Uncertainty principles compared for a Coulomb potential with a 1/r³ core in four dimensions

(a) A particle in four dimensions has H = −∇² + V with V = 4/r³ − 8/r (ħ²/2m = 1). E₀ is its lowest energy. Find which inequalities for the kinetic energy T bound E₀, and how well.
(b) E₀ is its lowest energy with angular momentum ℓ = 2. The rest is as in (a).
(c) E₀ is its lowest energy with angular momentum ℓ = 3. The rest is as in (a).

Bounds are rounded outwards (lower ones down, upper ones up). Gaps and percentages come from the rounded numbers as printed.

(a) The ground state has no node, so work among radial states. Here ∇²ψ = ψ″ + 3ψ′/r, with weight r³.

The radial field r^q has divergence (q + 3)r^(q − 1), so Cauchy–Schwarz gives 4T⟨r^(2q)⟩ ≥ (q + 3)²⟨r^(q − 1)⟩². The power means ⟨r^k⟩^(1/k) grow with k.

Hardy, q = −1. T ≥ ⟨1/r²⟩, so H ≥ U = −8/r + 1/r² + 4/r³, and
  r³(U + 151/40) = 151r³/40 − 8r² + r + 4 = (r − 4/3)²(151r/40 + 911/480) + (27/160)(r − 52/27)² ≥ 0
gives E₀ ≥ −151/40 = −3.775.

Coulomb, q = 0. With s = 1/⟨1/r⟩, T ≥ 9/(4s²), while ⟨1/r⟩ = 1/s and ⟨1/r³⟩ ≥ 1/s³. So ⟨H⟩ ≥ F = −8/s + 9/(4s²) + 4/s³, and
  s³(F + 19/6) = 19s³/6 − 8s² + 9s/4 + 4 = (19/6)s(s − 3/2)² + (3/2)(s − 13/8)² + 5/128 ≥ 0
gives E₀ ≥ −19/6 > −3.167.

Heisenberg, q = 1. With s = √⟨r²⟩, T ≥ 4/s². But ⟨1/r⟩ ≥ 1/s points the wrong way for −8/r, so the minimum of −8/s + 4/s² + 4/s³, about −2.525, is not shown to be a bound.

Upper bound. The mean energy of any trial state is at least E₀. Take ψ = φ = r^(5/2) e^(−2r), so that ψ′/φ = 5/(2r) − 2. Averaging over the normalized φ², ⟨rⁿ⁺¹⟩/⟨rⁿ⟩ = (n + 9)/4, so ⟨1/r³⟩ = 4/21, ⟨1/r²⟩ = 2/7 and ⟨1/r⟩ = 1/2. Then
  kinetic = ⟨4 − 10/r + 25/(4r²)⟩ = 4 − 5 + 25/14 = 11/14
  potential = ⟨−8/r + 4/r³⟩ = −4 + 16/21 = −68/21
and E₀ ≤ 11/14 − 68/21 = −103/42 < −2.452.

So −3.167 ≤ E₀ ≤ −2.452, a gap of 38% of the zero-point energy (1.89). Numerically (uncertified) E₀ ≈ −2.4616. On the same scale the lower bounds −3.775 and −3.167 miss it by 69% and 37%, and the upper by 0.51%.

(b) Writing ψ = r²Yf(r), with Y a spherical harmonic, makes f a radial function in 8 dimensions, with ∇²f = f″ + 7f′/r and weight r⁷.

The radial field r^q has divergence (q + 7)r^(q − 1), so Cauchy–Schwarz gives 4T⟨r^(2q)⟩ ≥ (q + 7)²⟨r^(q − 1)⟩².

Hardy, q = −1. T ≥ 9⟨1/r²⟩, so H ≥ U = −8/r + 9/r² + 4/r³, and
  r³(U + 23/15) = 23r³/15 − 8r² + 9r + 4 = (23/15)r(r − 11/4)² + (13/30)(r − 3)² + r/240 + 1/10 ≥ 0
gives E₀ ≥ −23/15 > −1.53334.

Coulomb, q = 0. With s = 1/⟨1/r⟩, T ≥ 49/(4s²), while ⟨1/r⟩ = 1/s and ⟨1/r³⟩ ≥ 1/s³. So ⟨H⟩ ≥ F = −8/s + 49/(4s²) + 4/s³, and
  s³(F + 6/5) = 6s³/5 − 8s² + 49s/4 + 4 = (6/5)s(s − 7/2)² + (2/5)(s − 49/16)² + 159/640 ≥ 0
gives E₀ ≥ −6/5 = −1.2.

Heisenberg, q = 1. With s = √⟨r²⟩, T ≥ 16/s². But ⟨1/r⟩ ≥ 1/s points the wrong way for −8/r, so the minimum of −8/s + 16/s² + 4/s³, about −0.9449, is not shown to be a bound. Numerically it lies above E₀.

Upper bound. Take f = φ = r^(9/10) e^(−6r/5), so that f′/φ = 9/(10r) − 6/5. Averaging over the normalized φ², ⟨rⁿ⁺¹⟩/⟨rⁿ⟩ = (5n + 49)/12, so ⟨1/r³⟩ = 72/2431, ⟨1/r²⟩ = 12/143 and ⟨1/r⟩ = 3/11. Then
  kinetic = ⟨36/25 − 54/(25r) + 81/(100r²)⟩ = 36/25 − 162/275 + 243/3575 = 657/715
  potential = ⟨−8/r + 4/r³⟩ = −24/11 + 288/2431 = −456/221
and E₀ ≤ 657/715 − 456/221 < −1.14446.

So −1.20000 ≤ E₀ ≤ −1.14446, a gap of 4.9% of the binding energy. Numerically (uncertified) E₀ ≈ −1.145062. On the same scale the lower bounds −1.53334 and −1.20000 miss it by 34% and 4.8%, and the upper by 0.053%.

(c) Writing ψ = r³Yf(r), with Y a spherical harmonic, makes f a radial function in 10 dimensions, with ∇²f = f″ + 9f′/r and weight r⁹.

The radial field r^q has divergence (q + 9)r^(q − 1), so Cauchy–Schwarz gives 4T⟨r^(2q)⟩ ≥ (q + 9)²⟨r^(q − 1)⟩².

Hardy, q = −1. T ≥ 16⟨1/r²⟩, so H ≥ U = −8/r + 16/r² + 4/r³, and
  r³(U + 160/169) = 160r³/169 − 8r² + 16r + 4 = (r − 13/3)²(160r/169 + 8/39) + 4/27 ≥ 0
gives E₀ ≥ −160/169 > −0.94675.

Coulomb, q = 0. With s = 1/⟨1/r⟩, T ≥ 81/(4s²), while ⟨1/r⟩ = 1/s and ⟨1/r³⟩ ≥ 1/s³. So ⟨H⟩ ≥ F = −8/s + 81/(4s²) + 4/s³, and
  s³(F + 23/30) = 23s³/30 − 8s² + 81s/4 + 4 = (23/30)s(s − 21/4)² + (1/20)(s − 141/16)² + 599/5120 ≥ 0
gives E₀ ≥ −23/30 > −0.76667.

Heisenberg, q = 1. With s = √⟨r²⟩, T ≥ 25/s². But ⟨1/r⟩ ≥ 1/s points the wrong way for −8/r, so the minimum of −8/s + 25/s² + 4/s³, about −0.6245, is not shown to be a bound. Numerically it lies above E₀.

Upper bound. Take f = φ = r^(2/5) e^(−9r/10), so that f′/φ = 2/(5r) − 9/10. Averaging over the normalized φ², ⟨rⁿ⁺¹⟩/⟨rⁿ⟩ = (5n + 54)/9, so ⟨1/r³⟩ = 243/28028, ⟨1/r²⟩ = 81/2156 and ⟨1/r⟩ = 9/49. Then
  kinetic = ⟨81/100 − 18/(25r) + 4/(25r²)⟩ = 81/100 − 162/1225 + 81/13475 = 1053/1540
  potential = ⟨−8/r + 4/r³⟩ = −72/49 + 243/7007 = −10053/7007
and E₀ ≤ 1053/1540 − 10053/7007 = −9567/12740 < −0.75094.

So −0.76667 ≤ E₀ ≤ −0.75094, a gap of 2.1% of the binding energy. Numerically (uncertified) E₀ ≈ −0.750967. On the same scale the lower bounds −0.94675 and −0.76667 miss it by 26% and 2.1%, and the upper by 0.0036%.